The vertical singlet–triplet gap of anisole, by partitioning

Anisole, C₇H₈O, has the SMILES COc1ccccc1, whose order numbers its heavy atoms. Its heavy atoms are held planar, with these (x, y, z) in Å and their images under x → −x: C1 (0, 0.23, 2.69), O2 (0, −0.78, 1.70), C3 (0, −0.40, 0.39), C4 (0, 0.92, −0.06), C5 (0, 1.19, −1.43), C6 (0, 0.15, −2.36), C7 (0, −1.17, −1.91), C8 (0, −1.45, −0.55), H on C1 (0.89, 0.87, 2.62), H on C1 (0, −0.28, 3.65). The other hydrogens lie on the outer bisectors, with C–H = 1.09 Å. π means odd in x. Ĥ is the Coulomb Hamiltonian of 8 of its 10 valence π electrons (50 electrons in all are frozen) in 8 orbitals: π₂² π₃² π₄² π₅² of Hartree–Fock (RHF) in 6-31G, and the 4 virtual π combinations closest to the STO-3G space. Its rounded integrals define a finite-basis problem, not the continuum one. Energies are in mEh, with totals counted from E(RHF) = −344.447 Eh. The Fock levels are π₂ −525 (19% on C3), π₃ −463 (32% on O2), π₄ −340, π₅ −309 (29% on C6), π₆ 232 (32% on C5), π₇ 238 (33% on C3), π₈ 459 (17% each on C6 and C7) and π₉ 643 (51% on H). Percentages are uncertified weights of orbitals on atoms (all H together) and, below, of vectors in excitations i → a of the RHF determinant (only the largest are listed). The active orbitals are then relaxed to minimize the mean energy of the two states below (CASSCF), and keep their names.

Bound G = E(triplet) − E(singlet) between the lowest states of each spin in these orbitals (labels in Cs), from growing sets of perturbatively selected configurations. Bounds are rounded outwards. Widths are taken from the printed bounds; other table entries, intermediate steps and diagnostics use unrounded values.

As an exception, the bounds on G come from the printed bounds on the two energies. The Ritz bound U is rounded up.

Each set starts from the heaviest configuration in its spin's lowest state, as found by an untimed diagonalization. The kept configurations give a Ritz bound U, with residual r. Replacing Ĥ's block among the others by anything smaller gives a lower bound, as a small Schur complement. Two choices are a flat floor q, and a scaled diagonal U + κ(D − U), with D each configuration's mean energy. The best q and κ are found from that whole block, and proved by Cholesky factorizations. For small r, the scaled bound is usually about U − e₂/κ, where e₂ = Σr²/(D − U) is the second-order correction.

The singlet (1764 ¹A′ states) starts from RHF's occupations. Its largest second-order terms are 15.2 (π₄ π₅ → π₆ π₇), 9.61 (π₄² → π₆²) and 8.21 (π₅² → π₇²). With a residual norm of 242.43 and q = 108, the flat bound is 54.94 − √(53.06² + 242.43²) ≈ −193.3.
kept | ms | U | ‖r‖ | q | flat bound | e₂ | κ | scaled bound | state that limits κ
1 | 1500 | 1.9 | 242 | 108 | −193.3 | 71.2 | 0.22 | −160.8 | 30% π₅ → π₆
6 | 1600 | −29.6 | 206 | 108 | −185.8 | 36.9 | 0.26 | −137.2 | 29% π₅ → π₆
28 | 1400 | −57.8 | 157 | 113 | −163.2 | 16.2 | 0.30 | −110.5 | 28% π₅ → π₆
107 | 1600 | −74.0 | 72.6 | 222 | −96.5 | 2.71 | 0.52 | −79.9 | 43% π₅ → π₆
312 | 1600 | −76.8 | 38.9 | 395 | −80.5 | 0.642 | 0.64 | −77.9 | 8.1% π₂ π₃ π₅ → π₆ π₇²
795 | 2700 | −77.473 | 12.7 | 424 | −77.830 | 0.0586 | 0.71 | −77.560 | 6.1% π₂ π₃² → π₆ π₈ π₉
With 312 kept, the scaled bound is 0.36 under the uncertified −77.537, and the flat one 3.0. Plain U − e₂ is no bound: with 1 kept it gives −69.3, above that −77.537.

The triplet (2352 ³A′ states) starts from π₅ → π₇. Left outside is a state that is 65% π₄ → π₆, too low for a useful κ. With a residual norm of 239.88 and q = 85, the flat bound is 137.63 − √(52.63² + 239.88²) ≈ −108.0.
kept | ms | U | ‖r‖ | q | flat bound | e₂ | κ | scaled bound | state that limits κ
1 | 2300 | 190.3 | 240 | 85 | −108.0 | – | – | – | 65% π₄ → π₆
7 | 3200 | 155.7 | 249 | 189 | −79.9 | 85.5 | 0.09 | −60.4 | 24% π₃ → π₆
40 | 3200 | 98.5 | 181 | 252 | −34.1 | 27.7 | 0.30 | 15.6 | 19% π₄ → π₈
132 | 3000 | 74.6 | 120 | 338 | 21.0 | 8.50 | 0.39 | 51.5 | 7.9% π₄ π₅ → π₆²
399 | 3300 | 66.3 | 59.9 | 416 | 54.4 | 1.73 | 0.57 | 63.0 | 15% π₄ π₅ → π₈²
1058 | 6000 | 64.45 | 20.9 | 459 | 63.18 | 0.173 | 0.69 | 64.18 | 3.8% π₂ π₃ π₄ π₅² → π₆² π₇² π₉
With 399 kept, the scaled bound is 1.3 under the uncertified 64.254, and the flat one 9.9. Plain U − e₂ is no bound: with 7 kept it gives 70.2, above that 64.254. Ignoring the signs outside the kept 399, as Gershgorin's discs do, would cut κ from 0.57 to −0.32.

Row by row, with the better lower bound, G lies in [−109.9, 351.1], [−30.8, 292.9], [73.4, 209.0], [125.5, 154.5], [139.8, 144.2] and [141.653, 142.010]. The last is [3.8545, 3.8643] eV, with a width of 0.25% of the uncertified |G| = 141.8 mEh. In this space the singlet is lower, as row 3 is the first to show.